Thermal correlation of the spin-½ XXZ model on the dual bow-tie lattice with two types of bond at T = 16

The infinite dual bow-tie lattice has sites A, B and C in each cell (x,y). With a bare letter meaning cell 0, the bonds of type 1 are the translates of A–B, A–B(1,0), B–C and B–C(−1,0); those of type 2 are the translates of A–C(0,−1). Each site has Pauli matrices X, Y, Z, and H is the sum of −XᵢXⱼ − YᵢYⱼ + 2 ZᵢZⱼ over bonds of type 1 and −2 XᵢXⱼ − 2 YᵢYⱼ + 4 ZᵢZⱼ over bonds of type 2. Bound ⟨Z₁Z₂⟩, where spin 1 is on A and spin 2 is on C(0,−1), in any equilibrium state at temperature T = 16 that has all of H's symmetries.

Bounds are rounded outwards (lower ones down, upper ones up), unless marked "about". Gaps come from the printed numbers.

In equilibrium no local operator a can lower the free energy, which gives the energy–entropy balance ⟨a†[H,a]⟩/T ≥ ⟨a†a⟩ ln(⟨a†a⟩/⟨aa†⟩). The right side is convex, and so at least its tangent (1 + t)⟨a†a⟩ − c⟨aa†⟩ whenever c ≥ eᵗ.

Number the nearby sites 3 = B, 4 = B(1,0), 5 = B(0,−1), 6 = B(1,−1). Then [H, X₁] = 2iZ₁Y₃ + 4iY₁Z₃ + 2iZ₁Y₄ + 4iY₁Z₄ + 4iZ₁Y₂ + 8iY₁Z₂ and [H, Z₁] = 2iY₁X₃ − 2iX₁Y₃ + 2iY₁X₄ − 2iX₁Y₄ + 4iY₁X₂ − 4iX₁Y₂, and so on. Symmetry, with complex conjugation, reduces the averages needed below to m₁ = ⟨Z₁Z₂⟩, m₂ = ⟨X₁X₂⟩, m₃ = ⟨X₁X₃⟩, m₄ = ⟨Z₁Z₃⟩, m₅ = ⟨X₂X₃⟩ and m₆ = ⟨Z₂Z₃⟩. Each inequality is scaled to whole numbers.

For a lower bound:
a = X₂ − X₁ − iY₁Z₂ + iZ₁Y₂ has ⟨a†a⟩ = 4 − 4m₁ − 8m₂, ⟨aa†⟩ = 4 + 4m₁ and ⟨a†[H,a]⟩ = 16 − 16m₁ − 32m₂ + 32m₃ − 32m₄ − 32m₅ + 32m₆, and with t = 1, c = 11/4 gives 2 + 9m₁ + 7m₂ + m₃ − m₄ − m₅ + m₆ ≥ 0.
a = X₂ + X₁ + iY₁Z₂ + iZ₁Y₂ has ⟨a†a⟩ = 4 − 4m₁ + 8m₂, ⟨aa†⟩ = 4 + 4m₁ and ⟨a†[H,a]⟩ = 48 − 48m₁ + 96m₂ + 32m₃ − 32m₄ + 32m₅ + 32m₆, and with t = 3/2, c = 9/2 gives 11 + 25m₁ − 14m₂ + 2m₃ − 2m₄ + 2m₅ + 2m₆ ≥ 0.
The positive operator (1 − Z₂Z₃)(1 + Z₁Z₃) gives 1 − m₁ + m₄ − m₆ ≥ 0.
Added with weights 2, 1, 3, these make 18 + 40m₁ + 4m₃ − m₄ + m₆ ≥ 0. As no m exceeds 1 in size, m₁ ≥ −3/5.

For an upper bound:
a = X₂ + X₁ − iY₁Z₂ − iZ₁Y₂ has ⟨a†a⟩ = 4 + 4m₁, ⟨aa†⟩ = 4 − 4m₁ + 8m₂ and ⟨a†[H,a]⟩ = −48 − 48m₁ + 32m₃ − 32m₄ − 32m₆, and with t = 1/8, c = 17/15 gives −89 − 361m₁ + 272m₂ + 60m₃ − 60m₄ − 60m₆ ≥ 0.
a = X₂ − X₁ + iY₁Z₂ − iZ₁Y₂ has ⟨a†a⟩ = 4 + 4m₁, ⟨aa†⟩ = 4 − 4m₁ − 8m₂ and ⟨a†[H,a]⟩ = −16 − 16m₁ + 32m₃ − 32m₄ − 32m₆, and with t = 1/2, c = 5/3 gives −1 − 41m₁ − 40m₂ + 6m₃ − 6m₄ − 6m₆ ≥ 0.
The positive operator (1 + Z₂Z₃)(1 + Z₁Z₃) gives 1 + m₁ + m₄ + m₆ ≥ 0.
Added with weights 3, 20, 294, these make 7 − 1609m₁ + 16m₂ + 300m₃ − 6m₄ − 6m₆ ≥ 0. As no m exceeds 1 in size, m₁ ≤ 335/1609, about 0.208.

Imposing this for every a on k connected sites, at 12 equally spaced t up to ±0.6875, with stationarity and positive density matrices on k + 1 sites, is a semidefinite program. Gaps are relative to the size of a 14-site cluster's uncertified −0.26.
k | shapes of k sites | unknown averages | m₁ ≥ | m₁ ≤ | gap | time
1 | 2 | 4 | −1.000 | 1.000 | 769% | 0.08 s
2 | 2 | 14 | −0.439 | −0.076 | 140% | 0.1 s
3 | 5 | 125 | −0.348 | −0.163 | 71% | 3 s

At k = 3, the range is [−1.000, 1.000] without the balance inequalities, [−0.991, −0.141] with only the negative t, [−0.349, −0.143] with only the positive t, and [−0.369, −0.161] with four t up to ±0.5625. Leaving out stationarity changes neither end by as much as 0.001. At other temperatures, with the t spaced to suit, it is [−0.068, −0.059] at T = 64, [−0.145, −0.110] at T = 32, [−0.844, −0.127] at T = 8 and [−0.996, 0.004] at T = 4.